Ground-space overlaps and the gap of a 5-state chain with a matrix-product ground state

On an infinite chain with the states |0⟩, |1⟩, |2⟩, |3⟩, |4⟩, Ω has amplitudes ⋯A(s₁)A(s₂)⋯, where
A(0) = [[2,0,0], [0,−1,0], [0,0,−1]]
A(1) = [[0,0,2], [−2,0,0], [0,−2,0]]
A(2) = [[0,1,0], [0,0,2], [−2,0,0]]
A(3) = [[1,0,0], [0,2,0], [0,0,1]]
A(4) = [[0,2,0], [0,0,1], [2,0,0]]
In H = Σhᵢ, each h projects 2 adjacent sites on the kernel of their density matrix in Ω. Bound the bulk gap Δ.

All bounds are rounded outwards (lower ones down, upper ones up). Percentages come from the printed bounds.

The entries of A(s₁)A(s₂) give the 2-site states that occur in Ω:
(1,1): 4|00⟩ + 2|03⟩ − 4|12⟩ + 4|14⟩ − 2|21⟩ + 2|30⟩ + |33⟩ − 4|41⟩
(1,2): 2|02⟩ + 4|04⟩ − 4|11⟩ − |20⟩ + 2|23⟩ + |32⟩ + 2|34⟩ − 2|40⟩ + 4|43⟩
(1,3): 4|01⟩ − 2|10⟩ + 2|13⟩ + 2|22⟩ + |24⟩ + 2|31⟩ + 4|42⟩ + 2|44⟩
(2,1): 2|01⟩ − 4|10⟩ − 2|13⟩ − 4|22⟩ + 4|24⟩ − 4|31⟩ − 2|42⟩ + 2|44⟩
(2,2): |00⟩ − 2|03⟩ − 2|12⟩ − 4|14⟩ − 4|21⟩ − 2|30⟩ + 4|33⟩ − 2|41⟩
(2,3): −2|02⟩ − |04⟩ − 4|11⟩ − 2|20⟩ + 2|23⟩ + 4|32⟩ + 2|34⟩ − |40⟩ + |43⟩
(3,1): 2|02⟩ − 2|04⟩ + 4|11⟩ − 4|20⟩ − 2|23⟩ − 2|32⟩ + 2|34⟩ + 4|40⟩ + 2|43⟩
(3,2): 2|01⟩ + 2|10⟩ − 4|13⟩ − 2|22⟩ − 4|24⟩ − 2|31⟩ + 2|42⟩ + 4|44⟩
(3,3): |00⟩ − |03⟩ − 4|12⟩ − 2|14⟩ − 4|21⟩ − |30⟩ + |33⟩ + 4|41⟩
They span 9 of 25 dimensions. Products of length 2 span all 3×3 matrices and 3 sites have exactly 9 zero-energy states. So on any longer stretch those differ only by their end indices, and Ω is the infinite chain's only one.

Lower bounds. Let εₘ be the least nonzero level of m consecutive terms with open ends. Terms more than 1 apart commute, so their products are ≥ 0, and ‖h‖ ≤ 1. Squaring the block and adding its translates, as Knabe did, then gives Δ ≥ (mεₘ − 1)/(m − 1), which no length below makes positive. A semidefinite program also finds a γ for which H² − γH splits into positive m-term pieces and positive distant products, so Δ ≥ γ.
m | largest matrix | εₘ ≥ | unknowns in the program | γ | seconds
2 | 42 | 0.1772 | 51 | fails (≈ −0.39) | 0.04
3 | 209 | 0.1589 | 2301 | 0.0795 | 5

The transfer map E(X) = ΣA(s)XA(s)ᵀ is [[5,5,4], [4,5,5], [8,4,2]] on X₁₁,X₂₂,X₃₃ and [[0,4,−4], [4,3,−2], [2,−4,−1]] on X₁₂,X₂₃,X₃₁ (likewise transposed). From (x + 1)²(x − 14)(x³ − 2x² − 19x − 88)² = 0 its top eigenvalue is λ = 14, with left eigenvector L = diag(88, 76, 61) and right R = diag(1, 1, 1). The next in modulus is 6.75, so the correlation length is 1.37.

Inner products of n-site ground states are entries of Eⁿ, here block by block:
E²: [[77,66,53], [80,65,51], [72,68,56]]; [[8,28,−4], [8,33,−20], [−18,0,1]]
E³: [[1073,927,744], [1068,929,747], [1080,924,740]]; [[104,132,−84], [92,211,−78], [2,−76,71]]
They fix δ = ‖G_XY G_YZ − G_XYZ‖, where G projects on the zero-energy states of adjacent stretches X, Y, Z. Following Fannes, Nachtergaele and Werner, cover the chain by blocks XY of m terms, s = |X| = |Z| sites apart. Each is at least εₘ(1 − G), and those projectors add up to an operator with gap at least 1 − 2δ. Averaging over the s placements gives Δ ≥ (s/m)εₘ(1 − 2δ):
2+1+2 sites: δ ≤ 0.623, no bound
2+2+2 sites: δ ≤ 0.274, Δ ≥ (2/3)·0.1589·0.452 ≥ 0.0478
Nachtergaele's martingale method instead sorts an excitation by the leftmost site Z at which it leaves the ground space. If YZ has n sites and m terms, X is infinite and δ√n < 1, then Δ ≥ εₘ(1 − δ√n)²/m:
∞+2+1 sites: δ ≤ 0.306, δ√3 ≤ 0.531, Δ ≥ 0.1772·0.469²/2 ≥ 0.0194
∞+3+1 sites: δ ≤ 0.146, δ√4 ≤ 0.292, Δ ≥ 0.1589·0.708²/3 ≥ 0.0265

One site has density matrix [[489,0,0,−37,0], [0,900,0,0,0], [0,0,636,0,84], [−37,0,0,453,0], [0,0,84,0,672]]/3150. A single mode Σₓe^(ikx)(Oₓ − ⟨O⟩)Ω is orthogonal to Ω, so Δ is at most its energy f/S, where f and S are the Fourier sums over all x of ⟨O₀†HOₓ⟩ and of the connected Cₓ = ⟨O₀†Oₓ⟩. Cₓ and S come from unrounded values. The 9 best distinct bounds from the |s⟩⟨t| (all of these have ⟨O⟩ = 0), with k the best multiple of π/2 or π/3 for each O:
O | C₀, C₁, C₂ | f | k | S | Δ ≤
|1⟩⟨0| | 163/1050, −89/3675, −0.00523 | 0.1687 − 0.01955 cos k | 2π/3 | 0.1943 | 0.919
|1⟩⟨2| | 106/525, 0.0519, 0.0216 | 0.2117 + 0.02053 cos k | 0 | 0.3913 | 0.594
|1⟩⟨3| | 151/1050, 0.0328, 0.0194 | 0.1522 + 0.01496 cos k | 0 | 0.2806 | 0.596
|1⟩⟨4| | 16/75, −46/1575, −8/2205 | 0.2324 − 0.03047 cos k | 2π/3 | 0.2503 | 0.990
|2⟩⟨1| | 2/7, 0.0519, 0.0216 | 0.350 − 0.00730 cos k | 0 | 0.475 | 0.722
|2⟩⟨3| | 151/1050, 0.0233, 0.0115 | 0.1748 + 0.002819 cos k | 0 | 0.2351 | 0.756
|3⟩⟨2| | 106/525, 0.0233, 0.0115 | 0.293 + 0.00568 cos k | 0 | 0.293 | 1.02
|4⟩⟨0| | 163/1050, −31/1225, −0.00827 | 0.1582 − 0.04063 cos k | π/2 | 0.1686 | 0.939
|4⟩⟨3| | 151/1050, 11/441, 13/4410 | 0.1545 + 0.04118 cos k | 0 | 0.2042 | 0.959
Optimizing a plane wave of one tensor that replaces the A's on 1, 2, 3 sites (36, 180, 900 parameters, 6 s) gives Δ ≤ 0.136, 0.116, 0.115 at k = 0.

So 0.0795 ≤ Δ ≤ 0.115, a width of 31% of the upper bound. Overlapping blocks reach 42% of the upper bound, and the martingale method 23%.